Density-matrix conditions for a nine-site piece of the triangular lattice in the Hubbard model

The sites, with one orbital each, lie on a triangular grid:

   1   2       3
 4   5   6   7   8
           9

The 13 nearest-neighbour bonds are 1–2, 4–5–6–7–8, 1–4, 1–5, 2–5, 2–6, 3–7, 3–8, 6–9 and 7–9. The Hamiltonian is H = −t Σ hᵢⱼ + U Σ nᵢ↑nᵢ↓, where hᵢⱼ = Σσ (c†ᵢσ cⱼσ + h.c.) hops along a bond. Here t = 1 and U = 4, so energies are in units of t.

We bound E₀, the lowest energy of this finite lattice model with eight electrons and any spin, by minimizing ⟨H⟩ under conditions that every two-electron density matrix obeys. The dual solutions are verified in interval arithmetic.

Bounds are rounded outwards (lower ones down, upper ones up). Gaps, gains and their percentages come from the printed numbers.

The one-electron levels are −3.157, −2.318, −1.025, −0.090, 0.696, 1, 1.428, 1.552 and 1.915, so eight free electrons close a shell below a gap of 0.786. The best determinant found, which breaks spin symmetry with |n↑ − n↓| up to 0.78, gives E₀ ≤ −6.646 and a Lanczos vector of spin 0 over 15,876 determinants gives E₀ ≤ −8.018, a correlation energy of 1.372.

Averaged over spin rotations and the symmetry (3↔8), the one- and two-electron density matrices have 1218 distinct entries, which fix ⟨H⟩ and are tied by ⟨Σnᵢ⟩ = 8 and ⟨c†c(Σnᵢ − 8)⟩ = 0. Condition D asks for ⟨A†A⟩ ≥ 0 for every combination A of products cc, which gives blocks of 45 singlet and 36 triplet pairs. Alone, it lets all 28 electron pairs take the ground state of two electrons with the one-body terms divided by 7. That energy is at least −0.8075 for a singlet and −0.7822 for a triplet, so E₀ ≥ 28×(−0.8075) = −22.6100. This puts 6.61 electrons in one orbital.

Q does the same for c†c†, and G for c†c less a constant, with 81 charge and 81 spin operators. T1 and T2 ask for ⟨A†A + AA†⟩ ≥ 0 with A made of ccc or of c†cc, in which three-electron terms cancel. Here their terms lie on at most two sites or on one of the 18 connected triples. Symmetry splits the blocks further.

conditions | largest block | seconds | E₀ ≥ | gap/correlation energy
DQ | 37 | 1.2 | −10.315 | 167%
DG | 65 | 2.1 | −8.648 | 46%
DQG | 65 | 2.1 | −8.553 | 39%
DQG + T1 | 88 | 3.2 | −8.358 | 25%
DQG + T2 terms within a bond | 77 | 2.4 | −8.539 | 38%
DQG + T2 terms on any two sites | 179 | 3.2 | −8.389 | 27%
DQG + T1 + T2 | 272 | 9.4 | −8.187 | 12%

The optima found violate the missing conditions by these lowest eigenvalues, for A with a unit vector of coefficients over distinct products of spin orbitals.

optimum | Q (singlet, triplet) | G (charge, spin) | T1 (spin ½, 3/2) | T2 (spin ½, 3/2)
D | −2.9, −2.9 | −7.7, −20 | −2.5, −2.2 | −13, −14
DQ | imposed | −0.37, −0.43 | −0.11, −0.057 | −0.48, −0.45
DG | −0.061, −0.0080 | imposed | −0.052, −0.021 | −0.065, −0.036
DQG | imposed | imposed | −0.039, −0.020 | −0.045, −0.037
DQG + T1 | imposed | imposed | imposed | −0.022, −0.024

A most violated T2 operator at the DQG optimum has 2%, 73% and 25% of its weight on one, two and three sites. Of the 0.366 that T1 and T2 gain together, T1 alone brings 53% and T2 within bonds 4%. Taking one block out of DQG lowers its unrounded bound by 0.326 for G's spin block, 0.207 for D's singlets, 0.092 for Q's singlets, 0.080 for G's charge block and 0.004 for D's triplets, and by under 0.001 for Q's triplets. Some of the uncertified optimal moments compare with the symmetry-averaged trial state's as follows.

moment | DQ | DQG | all five | trial state
⟨n₁⟩ | 0.876 | 0.890 | 0.906 | 0.921
⟨n₂⟩ | 0.915 | 0.910 | 0.898 | 0.892
⟨n₃⟩ | 0.872 | 0.876 | 0.887 | 0.893
⟨n₄⟩ | 0.943 | 0.937 | 0.945 | 0.949
⟨n₅⟩ | 0.815 | 0.819 | 0.803 | 0.784
⟨n₁↑n₁↓⟩ | 0.023 | 0.053 | 0.071 | 0.078
⟨n₂↑n₂↓⟩ | 0.034 | 0.060 | 0.071 | 0.079
⟨n₃↑n₃↓⟩ | 0.025 | 0.057 | 0.066 | 0.069
⟨n₄↑n₄↓⟩ | 0.041 | 0.061 | 0.071 | 0.075
⟨n₅↑n₅↓⟩ | 0.014 | 0.050 | 0.067 | 0.074
⟨h₁₂⟩ | 0.257 | 0.515 | 0.382 | 0.217
⟨h₁₄⟩ | 1.296 | 1.010 | 1.132 | 1.273
⟨h₁₅⟩ | 0.903 | 0.753 | 0.723 | 0.708
⟨h₂₅⟩ | 1.079 | 0.893 | 1.030 | 1.207
⟨h₂₆⟩ | 0.897 | 0.801 | 0.850 | 0.865
⟨S₁·S₂⟩ | −0.005 | −0.107 | −0.061 | −0.032
⟨S₁·S₄⟩ | −0.775 | −0.327 | −0.407 | −0.502
⟨S₁·S₅⟩ | −0.387 | −0.112 | −0.086 | −0.071
⟨S₂·S₅⟩ | −0.546 | −0.216 | −0.270 | −0.329
natural occupation 3 | 1.875 | 1.775 | 1.767 | 1.773
natural occupation 4 | 1.639 | 1.324 | 1.433 | 1.628
natural occupation 5 | 0.238 | 0.492 | 0.417 | 0.311
natural occupation 6 | 0.124 | 0.236 | 0.233 | 0.202

As U varies, the first three rungs give these lower bounds.

U | best determinant | trial spin | E₀ ≤ | DQ | DG | DQG | last gap/correlation energy
−4 | −21.471 | 0 | −22.869 | −113.051 | −23.331 | −23.215 | 25%
1 | −11.329 | 0 | −11.458 | −11.854 | −11.506 | −11.492 | 26%
2 | −9.499 | 0 | −10.027 | −11.101 | −10.223 | −10.174 | 28%
4 | −6.646 | 0 | −8.018 | −10.315 | −8.648 | −8.553 | 39%
8 | −4.346 | 0 | −6.051 | −9.660 | −7.326 | −7.197 | 67%
16 | −3.031 | 0 | −4.638 | −9.199 | −6.606 | −6.331 | 105%